Quantum Max Cut on a polyhedron of 10 triangles and 3 quadrilaterals, with weights

On 10 qubits, hᵢⱼ = (1 − SWAPᵢⱼ)/2 projects on a singlet. Bound the top eigenvalue λ of Σ w hᵢⱼ over the 21 edges:
w = 2 on 1–4, 2–7, 2–10, 3–4, 4–5, 6–7, 6–8, 8–9, 9–10
w = 1 on 1–2, 1–9, 2–3, 2–4, 3–6, 4–6, 4–9, 5–6, 5–9, 7–8, 7–10, 8–10

Bounds are rounded outwards (lower ones down, upper ones up). Percentages come from the printed bounds, and the share of λ that the matching achieves is rounded down.

Any state's score bounds λ from below. A maximum cut, {1,3,5,7,8,10} | {2,4,6,9}, misses 2–4, 4–6, 4–9, 7–8, 7–10, 8–10, and scores 24/2 as a product state. Singlets on the matching 2–10, 4–5, 6–7, 8–9 leave 1/4 on the other edges, and score 8 + 22/4 = 13.5.

From above, a star of d edges has Σh ≤ (d+1)/2, so the positive parts of 2⟨h⟩ − 1 form a fractional matching. Its dual, yᵢ + yⱼ ≥ w with y = 2 on {4}, 3/2 on {2,6,9} and 1/2 on {7,8,10} (0 elsewhere), gives λ ≤ (30 + 8)/2 = 19.

Squares of Hermitian operators are nonnegative, and expand by h² = h and {hᵢⱼ, hᵢₖ} = (hᵢⱼ + hᵢₖ − hⱼₖ)/2. Images are under the 6 symmetries generated by (2 9)(3 5)(7 8) and (1 3)(6 9)(7 10).
  (5 − (h₁,₂ + h₂,₃) − 3(h₂,₇ + h₂,₁₀))² = 25 − 5.5(h₁,₂ + h₂,₃) − 13.5(h₂,₇ + h₂,₁₀) − 0.5h₁,₃ − 1.5(h₁,₇ + h₁,₁₀ + h₃,₇ + h₃,₁₀) − 4.5h₇,₁₀, weight 6, 3 images
  (10 − 3(h₁,₂ + h₂,₃) − h₂,₄ − 5(h₂,₇ + h₂,₁₀))² = 100 − 30(h₁,₂ + h₂,₃) − 11h₂,₄ − 45(h₂,₇ + h₂,₁₀) − 4.5h₁,₃ − 1.5(h₁,₄ + h₃,₄) − 7.5(h₁,₇ + h₁,₁₀ + h₃,₇ + h₃,₁₀) − 2.5(h₄,₇ + h₄,₁₀) − 12.5h₇,₁₀, weight 7, 3 images
  (7 − 3(h₁,₄ + h₃,₄ + h₄,₅) − (h₂,₄ + h₄,₆ + h₄,₉))² ≤ 49 − 19.5(h₁,₄ + h₃,₄ + h₄,₅) − 7.5(h₂,₄ + h₄,₆ + h₄,₉) − 1.5(h₁,₂ + h₁,₉ + h₂,₃ + h₃,₆ + h₅,₆ + h₅,₉) (non-edges dropped), weight 28
  (3 − 2(h₂,₇ + h₂,₁₀ + h₇,₁₀))² = 9 − 6(h₂,₇ + h₂,₁₀ + h₇,₁₀), weight 29, 3 images
The weighted sum is ≥ 0, with constant 3×6×25 + 3×7×100 + 28×49 + 3×29×9 = 4705. Dropping non-edges, each coefficient of −h should reach 285w:
  1–2, 1–9, 2–3, 3–6, 5–6, 5–9: 6×5.5 + 7×30 + 28×1.5 = 285
  1–4, 3–4, 4–5: 2×7×1.5 + 28×19.5 = 567, short by 3 each
  2–4, 4–6, 4–9: 7×11 + 28×7.5 = 287
  2–7, 2–10, 6–7, 6–8, 8–9, 9–10: 6×13.5 + 7×45 + 29×6 = 570
  7–8, 7–10, 8–10: 6×4.5 + 7×12.5 + 29×6 = 288.5
Since h ≤ 1, λ ≤ (4705 + 9)/285 < 16.5404.

Diagonalization certifies 15.60298 ≤ λ ≤ 15.60299. Measured from the lower end, the stars are 22% off and these squares 6.0%. At level k of a hierarchy, a semidefinite program finds the best sum of squares of degree-k polynomials in Paulis or swaps:
  Pauli level 1 (12 moments): λ ≤ 21.0001, 35% off
  swap level 1 (132 moments): λ ≤ 15.8543, 1.6% off
  Pauli level 2 (132 moments, 0.1 s): λ ≤ 15.6791, 0.49% off
  swap level 1 plus products of two edges (649 moments, 1 s): λ ≤ 15.60299, <0.001% off

Uncertified ⟨h⟩ at swap level 1 (in brackets, the top eigenstate), for one edge of each symmetry class: 0.47 (0.48) on 1–2, 0.66 (0.66) on 1–4, 0.17 (0.15) on 2–4, 0.69 (0.68) on 2–7, 0.11 (0.06) on 7–8.

Total spin 5 scores 0. For each lower total spin S, the top eigenvalue, and its bound from swap level 1 with ⟨hS²⟩ = S(S+1)⟨h⟩ imposed:
  S = 4, irrep [9,1], dimension 10 − 1 = 9: x/2 ≈ 5.562, where x² − 14x + 32 = 0; bound 5.591
  S = 3, irrep [8,2], dimension 45 − 10 = 35: 10.007; bound 10.402
  S = 2, irrep [7,3], dimension 120 − 45 = 75: 13.697; bound 13.941
  S = 1, irrep [6,4], dimension 210 − 120 = 90: 15.603; bound 15.850
  S = 0, irrep [5,5], dimension 252 − 210 = 42: 14.651; bound 15.067
Only S = 1 has a bound reaching λ.

By the printed squares alone, the matching achieves 13.5/16.5404 ≥ 81.6% of λ.